The magnetization curve of the spin-(½, 3/2) XXZ two-leg ladder with single-ion anisotropy

Each cell n ∈ ℤ has spins aₙ and bₙ of lengths ½ and 3/2 (ħ = 1), and

H = H₀ − h Sᶻ_total, with H₀ = Σₙ [aˣₙaˣₙ₊₁ + aʸₙaʸₙ₊₁ + bˣₙbˣₙ₊₁ + bʸₙbʸₙ₊₁ + 2 (aᶻₙaᶻₙ₊₁ + bᶻₙbᶻₙ₊₁) + 0.5 (aˣₙbˣₙ + aʸₙbʸₙ) + aᶻₙbᶻₙ + (bᶻₙ)²].

Bound M, the ground state's Sᶻ per cell, for h ≥ 0.

Bounds on energies, M and h are rounded outwards (lower ones down, upper ones up). Widths come from the printed bounds.

Let e(h) be the ground-state energy per cell. At h = 2, the translates of

K = aˣ₁aˣ₂ + aʸ₁aʸ₂ + bˣ₁bˣ₂ + bʸ₁bʸ₂ + 2 aᶻ₁aᶻ₂ + 2 bᶻ₁bᶻ₂ + 0.25 (aˣ₁bˣ₁ + aʸ₁bʸ₁) + 0.25 (aˣ₂bˣ₂ + aʸ₂bʸ₂) + 0.5 aᶻ₁bᶻ₁ + 0.5 aᶻ₂bᶻ₂ + 0.5 (bᶻ₁)² + 0.5 (bᶻ₂)² − aᶻ₁ − aᶻ₂ − bᶻ₁ − bᶻ₂

add up to H. The lowest sectors of K begin at −2.566 for total Sᶻ = −1 (12 states), −4.96003 for 0 (14), −4.566 for 1 (12) and −3.542 for 2 (8). So e(2) ≥ −4.961.

Below, L ≤ e comes in the same way from clusters of up to eight spins, with optimized weights. These are separate certificates, which are not printed, and L(2) = −4.035 improves on the bound from K. A matrix-product state with ⟨H₀⟩ ≤ ε and magnetization m (both rounded safely) gives e ≤ U = ε − hm, rounded up. Reversing all spins shows that M ≥ 0 for h > 0. A ground state at h is a trial state at h′, so (h′ − h)M ≤ U(h) − L(h′), and the best h′ on each side gives the last column. A cluster certificate proves M = 2 for h > 11.527.

h | ε | m | U | L | proved M
0 | −3.9303 | 0 | −3.9303 | −3.98 | within ±0.053
1 | −3.9303 | 0 | −3.9303 | −3.989 | 0 to 0.11
2 | −3.9303 | 0 | −3.9303 | −4.035 | 0 to 0.34
3 | −2.5204 | 0.523 | −4.0894 | −4.269 | 0.05 to 0.82
4 | −1.589 | 0.7903 | −4.7502 | −4.906 | 0.48 to 1.05
5 | −0.7153 | 0.9859 | −5.6448 | −5.796 | 0.73 to 1.19
6 | 0.0947 | 1.1335 | −6.7063 | −6.831 | 0.91 to 1.32
7 | 0.9821 | 1.27 | −7.9079 | −8.033 | 1.07 to 1.44
8 | 2.0023 | 1.406 | −9.2457 | −9.345 | 1.21 to 1.58
9 | 3.1547 | 1.5417 | −10.7206 | −10.82 | 1.37 to 1.68
10 | 4.3768 | 1.6704 | −12.3272 | −12.392 | 1.50 to 1.81
11 | 5.8912 | 1.8142 | −14.065 | −14.132 | 1.67 to 1.94
12 | 8 | 2 | −16 | −16 | 2

The trial energy −3.9303 exceeds L(2) by at most 0.105, so M ≤ 0.105/(2 − h) below 2. For 0 < h ≤ 1.5, this keeps M within 0 to 0.21. The trial state at h = 0 has, averaged over n, ⟨aˣₙaˣₙ₊₁ + aʸₙaʸₙ₊₁⟩ = −0.104, ⟨bˣₙbˣₙ₊₁ + bʸₙbʸₙ₊₁⟩ = −0.771, ⟨aᶻₙaᶻₙ₊₁⟩ = −0.234, ⟨bᶻₙbᶻₙ₊₁⟩ = −1.935, ⟨aˣₙbˣₙ + aʸₙbʸₙ⟩ = −0.137, ⟨aᶻₙbᶻₙ⟩ = −0.651 and ⟨(bᶻₙ)²⟩ = 2.002.

At h = 1, the rows 0 and 2 give (−3.98 + 3.9303)/1 ≤ M ≤ (−3.9303 + 4.035)/1. That interval depends on the cluster (a run of sites in the order a₁, b₁, a₂, …) as follows.

best of up to three clusters of each length, by the sum of both L | L(0) | L(2) | M(1) | width, as a part of saturation | time
a₁…b₂ | −4.961 | −4.961 | 0 to 1.04 | 52% | 0.06 s
b₁…b₃ | −4.128 | −4.258 | 0 to 0.33 | 17% | 0.4 s
a₁…b₃ | −4.005 | −4.136 | 0 to 0.21 | 11% | 0.8 s
b₁…b₄ | −3.987 | −4.058 | 0 to 0.13 | 6.5% | 5 s
first table (up to 8 spins) | −3.98 | −4.035 | 0 to 0.11 | 5.5% | 10 s

The rounded table can't prove an exactly flat plateau, but it limits how wide one can be. A state of magnetization M has ⟨H₀⟩ ≥ L + hM for every row of the first table. To be a ground state it must lie at or below every trial energy, which is possible only between the fields listed here for chosen values of M.

M | ⟨H₀⟩ ≥ | lowest h | highest h
0 | −3.98 | 0 | (−2.5204 + 3.98)/0.523 ≤ 2.80
1 | −0.796 | (−0.796 + 1.589)/(1 − 0.7903) ≥ 3.78 | (0.9821 + 0.796)/(1.27 − 1) ≤ 6.59